A moment bootstrap for the t–J model on the Lieb lattice at n = 1/2

Spin-½ electrons move on an infinite two-dimensional lattice with sites A, B and C in each cell, and the operators c are projected so that no site is doubly occupied. Each cell's bonds, with the far end's cell offset in brackets, are A–B, A–C, B–A(1,0), C–A(0,1). Coordination numbers are 4 for A, and 2 for B and C.

  H = Σ_bonds [−t T_ij + J(S_i·S_j − (1/4) n_i n_j)],

with T_ij = Σ_σ (c†_iσ c_jσ + h.c.), n_i = n_i↑ + n_i↓ and S_i the spin at i. Here t = 1 and J = 1. There are n = 1/2 electrons per site, or 3/2 per cell, and e is the ground-state energy per site. Which families of operators raise the lower bound on e most?

Bounds on e are rounded outwards (lower ones down, upper ones up). Gaps and percentages come from the rounded bounds.

For any operators O_a, the matrix ⟨O_a† O_b⟩ is positive semidefinite. The expectation values (moments) of a ground state averaged over the symmetries of H obey this. So the least energy of all symmetric moments that do, and that have the given density, is a lower bound, which a sum of squares certifies. Sites are named by position, so B10 is site B of cell (1,0). The equations of motion
  [c↑(A11), H] = −[c↑(B01) + c↑(C10) + c↑(B11) + c↑(C11)] − 0.25 [n(B01) + n(C10) + n(B11) + n(C11)] c↑(A11) + 0.5([S(B01) + S(C10) + S(B11) + S(C11)]·σ c(A11))↑ + 0.5 n(A11) [c↑(B01) + c↑(C10) + c↑(B11) + c↑(C11)] − (S(A11)·σ [c(B01) + c(C10) + c(B11) + c(C11)])↑,
  [c↑(B00), H] = −[c↑(A00) + c↑(A10)] − 0.25 [n(A00) + n(A10)] c↑(B00) + 0.5([S(A00) + S(A10)]·σ c(B00))↑ + 0.5 n(B00) [c↑(A00) + c↑(A10)] − (S(B00)·σ [c(A00) + c(A10)])↑
suggest which O to try, with σ the Pauli matrices.

Positive density matrices on single bonds, kept throughout, give e ≥ −1.3334. At that optimum the amplitudes g = ⟨c†_i↑ c_j↑⟩ around site A have Σg² = 4 × 0.250² ≈ 0.250, above Pauli's limit ⟨n↑⟩(1 − ⟨n↑⟩) = 0.250 × 0.750 ≈ 0.188. Operators are taken from windows: those of radius 0 to 6, counted in bonds, around the site B00 hold 1, 3, 9, 15, 31, 41 and 65 sites. Taking as O every c_i and c†_i in the largest window gives −1.1596. That optimum has Σg² = 4 × 0.175² ≈ 0.123. The site is empty, spin up or spin down with probabilities 0.360, 0.320 and 0.320, and Cauchy–Schwarz limits Σg² to 0.360 × 0.320 ≈ 0.115, so no state has these moments. With windows of radius 0, 1, 2, 3, 5 and 6 this bound is −1.3334, −1.3334, −1.1735, −1.1650, −1.1600 and −1.1596.

Upper bounds come from trial states. Uncorrelated sites, filled at random, have energy −1/12. A Fermi sea with one fixed spin direction on each site in a doubled cell (a net spin of 0.08 per site, densities that differ by up to 0.73 on equivalent sites) gives e ≤ −0.6391. Separate strips holding 15/16 of the bonds, in matrix-product states of bond dimension 120, give e ≤ −0.8206. A gap is the distance from a lower bound to −0.8206, relative to the energy −1/12 + 0.8206 ≈ 0.7373 gained over the uncorrelated sites.

Each round now tries every remaining family and keeps the best. One-site operators fill the window of radius 3, and the others that of radius 2, which has 8 bonds. Here a pair i, j is a bond; a triple i, j, k is any three connected sites; l is two bonds from i; ñ_i = n_i − 2/3. Adjoints and all spin components are included. The 5-site ρ is the density matrix of the sites B01 C10 A11 B11 C11. A ground state also has ⟨[H, O]⟩ = 0, which is tried for number-conserving O of low degree whose equation needs no new moments. Trials above a size limit were skipped. Each entry is the rise of the rounded lower bound, in percent of the distance 0.3390 from −1.1596 to the upper bound, and 0 stands for anything under 0.05.
family | new moments at first | round 1 | round 2 | round 3
{n_i, S_i, c†_i c_j} | 96 | 31.7 | 1.3 | 0.4
c_i c_j | 18 | 0 | 0 | 0
ñ_i c_j | 127 | 24.0 | 3.3 | not tried
S_i c_j | 151 | 64.8 | kept | kept
S_i S_j | 24 | 0 | 0 | 0
ñ_i ñ_j | 12 | 0 | 0 | 0
c†_i c_j c_k | 979 | 30.1 | 6.2 | kept
c_i c_l | 45 | 0 | 0 | 0
S_i c_l | 285 | 0.1 | 3.3 | not tried
5-site ρ | 111 | 52.2 | 3.5 | 1.7
⟨[H, O]⟩ = 0 | 0 | no equations | no equations | 0
Once S_i c_j is in, the gain from S_i c_l grows from 0.1% to 3.3%. Most of what 5-site ρ offered in round 1 is also supplied by S_i c_j. Most of what {n_i, S_i, c†_i c_j} offered in round 1 is also supplied by S_i c_j.

In the ladder each row adds to those above it. The last columns are some uncertified means at one optimum. Sums and limits use their unrounded values.
added | moments | largest matrix | seconds for this solve alone | lower bound | gap | T_ij | S_i·S_j | n_i n_j | Σg² | its Cauchy–Schwarz limit
bonds only | 5 | 2 | <0.1 | −1.3334 | 70% | 1.000 | −0.0001 | 0.0001 | 0.250 | 0.125
c_i | 74 | 65 | 0.2 | −1.1596 | 46% | 0.700 | −0.127 | 0.170 | 0.123 | 0.115
S_i c_j | 225 | 81 | 0.5 | −0.9399 | 16% | 0.524 | −0.120 | 0.243 | 0.069 | 0.121
c†_i c_j c_k | 1393 | 159 | 9 | −0.9188 | 13% | 0.526 | −0.106 | 0.228 | 0.069 | 0.121
5-site ρ | 1463 | 159 | 10 | −0.9130 | 13% | 0.536 | −0.094 | 0.216 | 0.072 | 0.121

From the bound −0.9130 after round 3, leaving out c_i costs 0.0585; S_i c_j costs 0.0162; c†_i c_j c_k costs 0.0151; 5-site ρ costs 0.0058.

The gap 0.0924 of the best bound splits among the terms of H by the difference of their uncertified means:
term | coefficient per site | mean in the bound | in the best trial state | part of the gap
T_ij | −4/3 | 0.536 | 0.476 | 0.080
S_i·S_j | 4/3 | −0.094 | −0.083 | 0.015
n_i n_j | −1/3 | 0.216 | 0.226 | −0.003

Result: −0.9130 ≤ e ≤ −0.8206, a gap of 13%. The best mean-field energy found, −0.6391, is too high by 0.1815 to 0.2739.